Dicke model of 5 + 20 qubits with a diamagnetic term

Qubits with Pauli matrices X, Y, Z form groups of N = 5 and 20, and Σₛ sums over group s. They couple to an untruncated mode through q = a + a† and yₛ = ΣₛXᵢ/√Nₛ. In units of a's quantum,
H = a†a + 0.5Σ₁Zᵢ + 2Σ₂Zᵢ + 0.1q² + 0.25qy₁ + 0.4qy₂.
Enclose the ground energy E over all spin sectors, and ⟨q²⟩.

Bounds and percentage ranges are rounded outwards (lower ends down, upper ends up), and product states' energies are rounded up. Gaps and percentage errors come from the printed numbers.

With |A|² = A†A, a†a = |a − a†|²/4 + q²/4 − 1/2, so the commuting coordinates x = (q, y₁, y₂) have the potential xᵀKx/4, with K = [1.4, 0.5, 0.8; 0.5, 0, 0; 0.8, 0, 0]. The qubits' splittings are Δ = 1, 4. If each group were an oscillator (Holstein–Primakoff), the squared frequencies would be the eigenvalues of diag(1, 1, 4)(K + diag(0, 1, 4)), so z³ − 18.4z² + 36.99z − 15.84 = 0 and z ≈ 0.603, 1.62, 16.2. The unrounded roots estimate E as (Σ√z − 6)/2 − 42.5 ≈ −42.4637849. A product state with ⟨X⟩ = 0, 0, and each mode in its best Gaussian state, gives E ≤ −42.40839. Ritz's method on 2976 permutation-symmetric states about it gives E ≤ −42.46339, a gain of C ≈ 0.0550.

From below, subtract |A|²/4 for one operator A on each mode and each qubit, as if the ground state were a Gaussian in x.
For a: A = (a − a†) + 1.115q + 0.242y₁ + 0.157y₂. Its commutator leaves (1.115 − 1)/2 = 0.0575.
For a qubit of group 1: A = −icY + 1.01(X − y₁/√5) + (0.24q + 0.979y₁ − 0.008y₂)/√5. Its own X has the weight 1.01 + (0.979 − 1.01)/5 = 1.0038, so c = 1/1.0038 ≈ 0.996214 makes the commutator supply 0.5Z. In the sum over the group, Σ(X − y/√N)² = N − y² and its cross terms cancel, so the group costs 5(c² + 1.01²)/4 ≤ 2.51568.
For a qubit of group 2: A = −icY + 2.001(X − y₂/√20) + (0.314q − 0.015y₁ + 1.994y₂)/√20. Its own X has the weight 2.001 + (1.994 − 2.001)/20 = 2.00065, so c = 4/2.00065 ≈ 1.9993502, and the cost is 20(c² + 2.001²)/4 ≤ 40.00702.
Let W's rows be the linear forms in x that end each A. What is left of K is
K + diag(0, 1.01², 2.001²) − WᵀW = [0.000579, −0.00008, 0.000749; −0.00008, 0.00287, −0.000252; 0.000749, −0.000252, 0.003252].
That is positive semidefinite, with the nonzero pivots 5.8e-4, 0.0029, 0.0023, so E ≥ 0.0575 − 2.51568 − 40.00702 = −42.4652.

With more digits, and with parts of W left out:
restriction | lower bound | gap/C | time
no x in the mode's A (adiabatic) | −43.001 | 9.8 | 10 ms
W diagonal | −43.146 | 12 | 10 ms
no q in the qubits' A | −42.578 | 2.1 | 10 ms
no y in the mode's A | −42.502 | 0.70 | 10 ms
no restriction | −42.46350 | 0.0020 | 10 ms
The oscillator estimate is too low by 0.51% to 0.72% of C.

Re-optimized squares give H + 0.01q² ≥ −42.45389 and H − 0.01q² ≥ −42.4733. Subtracting E ≤ −42.46339 and dividing shows 0.95 ≤ ⟨q²⟩ ≤ 0.991 in the ground state, where a's vacuum has 1.

With one thing changed, and C taken afresh in each row:
change | product state's ⟨X⟩ | its energy | oscillator estimate | E | gap/C
mode–qubit couplings × 0.25 | 0, 0 | −42.4083920 | −42.4115517 | [−42.4115515, −42.4115507] | 2.5e-4
× 0.5 | 0, 0 | −42.4083920 | −42.4212428 | [−42.4212305, −42.4212257] | 3.7e-4
× 0.75 | 0, 0 | −42.408392 | −42.438169 | [−42.438096, −42.438069] | 9.1e-4
× 1.5 | 0, 0 | −42.4083 | −42.5568 | [−42.5535, −42.5521] | 0.0097
× 2 | 0.64, 0.164 | −42.499 | unstable | [−42.836, −42.790] | 0.16
each N × 4 | 0, 0 | −169.908392 | −169.963785 | [−169.963713, −169.963684] | 5.2e-4
each N × 20 | 0, 0 | −849.908392 | −849.963785 | [−849.963777, −849.963764] | 2.3e-4